Which solvable potential comes closest to a wine-bottle well?

In the continuum in three dimensions, H = −∇² + V(r) (ħ = 1, mass ½), with V(r) = −50(1 + 2r²)e^(−r²). With n radial nodes, bound the levels (n = 2, ℓ = 1), (n = 0, ℓ = 4), (n = 3, ℓ = 0) and (n = 0, ℓ = 6) by pointwise comparison with solvable potentials. Errors, in brackets, are relative to the binding energy.

Bounds are rounded outwards (lower ones down, upper ones up). Errors and the gap come from the printed numbers.

Let U be V plus the centrifugal term. If U − W ≥ c everywhere, min–max puts each level above c plus W's level, and U − W ≤ c puts it below. Each c is proved in interval arithmetic, for rounded parameters. Only some of the forms tried are listed. On each side the last is the best, leaving aside any that barely improves on a simpler one. Errors are measured from the middle of the node count's interval.

For n = 2, ℓ = 1, U = −50(1 + 2r²)e^(−r²) + 2/r², and a validated node count gives −13.41 < E < −13.40.
- The Morse form, W = α²b²(e^(−2α(r − s)) − 2e^(−α(r − s))), has the level −α²(b − n − ½)² if b > n + ½, on the whole line, which only lowers it. With α = 1.5, s = 0.651 and b = 5.37: W = 64.883025[e^(−3(r − 0.651)) − 2e^(−1.5(r − 0.651))] and U − W ≥ −0.19, tightest at r ≈ 0.24, 1.2 and ∞. Adding −(1.5·2.87)² ≈ −18.53 gives E ≥ −18.8 (40%).
- The oscillator form, W = s(s − 1)/r² + b²r², has the level b(4n + 2s + 1). With s = 2 and b = 3.3: W = 2/r² + 10.89r² and U − W ≤ −49.92, tightest at r ≈ 0 and 1.8. Adding 3.3·13 ≈ 42.90 gives E ≤ −7.0 (48%).
- Pseudoharmonic, with s = 2.4 and b = 4.11: W = 3.36/r² + 16.8921r² and U − W ≤ −67.39, tightest at r ≈ 0.42 and 1.6. Adding 4.11·13.8 ≈ 56.72 gives E ≤ −10.6 (21%).
The gap is 61%. This is how far the two best curves lie from U:
r | 0.26 | 0.46 | 1.4 | 1.7 | 2.1
probability inside r | 2% | 15% | 49% | 81% | 98%
Morse, below | 0.3 | 9.8 | 1.9 | 6.2 | 8.6
pseudoharmonic, above | 6.9 | 0.2 | 1.1 | 0.7 | 13.4

For n = 0, ℓ = 4, U = −50(1 + 2r²)e^(−r²) + 20/r², and a validated node count gives −25.083 < E < −25.082.
- The Coulomb form, W = s(s − 1)/r² − b/r, has the level −b²/(2n + 2s)². With s = 5 and b = 47.3: W = 20/r² − 47.3/r and U − W ≥ −8.17, tightest at r ≈ 1.1. Adding −(47.3/10)² ≈ −22.37 gives E ≥ −30.6 (22%).
- Morse, with α = 1.7, s = 0.981 and b = 3.51: W = 35.605089[e^(−3.4(r − 0.981)) − 2e^(−1.7(r − 0.981))] and U − W ≥ −0.08, tightest at r ≈ 1.1 and ∞. Adding −(1.7·3.01)² ≈ −26.18 gives E ≥ −26.3 (4.9%).
- Pseudoharmonic, with s = 5.73 and b = 5.04: W = 27.1029/r² + 25.4016r² and U − W ≤ −87.447, tightest at r ≈ 0.77 and 1.2. Adding 5.04·12.46 ≈ 62.798 gives E ≤ −24.64 (1.8%).
- The Pöschl–Teller form, W = α²s(s − 1)/sinh²(αr) − α²b(b + 1) sech²(αr), has the level −α²(b − s − 2n)² if b > s + 2n. With α = 0.41, s = 6.08 and b = 35.6: W = 5.19200384/sinh²(0.41r) − 219.027576 sech²(0.41r) and U − W ≤ 121.724, tightest at r ≈ 0.86 and 1.3. Adding −(0.41·29.52)² ≈ −146.487 gives E ≤ −24.76 (1.3%).

For n = 3, ℓ = 0, U = −50(1 + 2r²)e^(−r²), and a validated node count gives −6.309 < E < −6.308.
- Pöschl–Teller, with α = 0.73, s = 1 and b = 12.6: W = −91.317744 sech²(0.73r) and U − W ≥ −0.19, tightest at r ≈ 1.1 and ∞. Adding −(0.73·5.6)² ≈ −16.712 gives E ≥ −17.0 (169%).
- Pöschl–Teller, with α = 0.4, s = 1.21 and b = 26.2: W = 0.040656/sinh²(0.4r) − 114.0224 sech²(0.4r) and U − W ≤ 56.032, tightest at r ≈ 0.26 and 1.9. Adding −(0.4·18.99)² ≈ −57.699 gives E ≤ −1.66 (74%).

For n = 0, ℓ = 6, U = −50(1 + 2r²)e^(−r²) + 42/r², and a validated node count gives −7.750 < E < −7.749.
- Pöschl–Teller, with α = 0.91, s = 7 and b = 10.5: W = 34.7802/sinh²(0.91r) − 99.993075 sech²(0.91r) and U − W ≥ −0.341, tightest at r ≈ 1.2. Adding −(0.91·3.5)² ≈ −10.144 gives E ≥ −10.49 (35%).
- Morse, with α = 2.1, s = 1.12 and b = 1.98: W = 17.288964[e^(−4.2(r − 1.12)) − 2e^(−2.1(r − 1.12))] and U − W ≥ −0.052, tightest at r ≈ 1.3 and ∞. Adding −(2.1·1.48)² ≈ −9.660 gives E ≥ −9.72 (25%).
- Pseudoharmonic, with s = 7.44 and b = 4.9: W = 47.9136/r² + 24.01r² and U − W ≤ −84.483, tightest at r ≈ 0.70 and 1.3. Adding 4.9·15.88 ≈ 77.812 gives E ≤ −6.67 (14%).
- Kratzer, with s = 13.8 and b = 303: W = 176.64/r² − 303/r and U − W ≤ 113.241, tightest at r ≈ 1.0. Adding −(303/27.6)² ≈ −120.522 gives E ≤ −7.28 (6.1%).
- Pöschl–Teller, with α = 0.7, s = 8.75 and b = 17.6: W = 33.228125/sinh²(0.7r) − 160.4064 sech²(0.7r) and U − W ≤ 30.91, tightest at r ≈ 1.0 and 1.5. Adding −(0.7·8.85)² ≈ −38.378 gives E ≤ −7.46 (3.7%).

By these comparisons, the step from (n = 0, ℓ = 4) up to (n = 2, ℓ = 1) is between 5.9 and 15.7, which proves their order.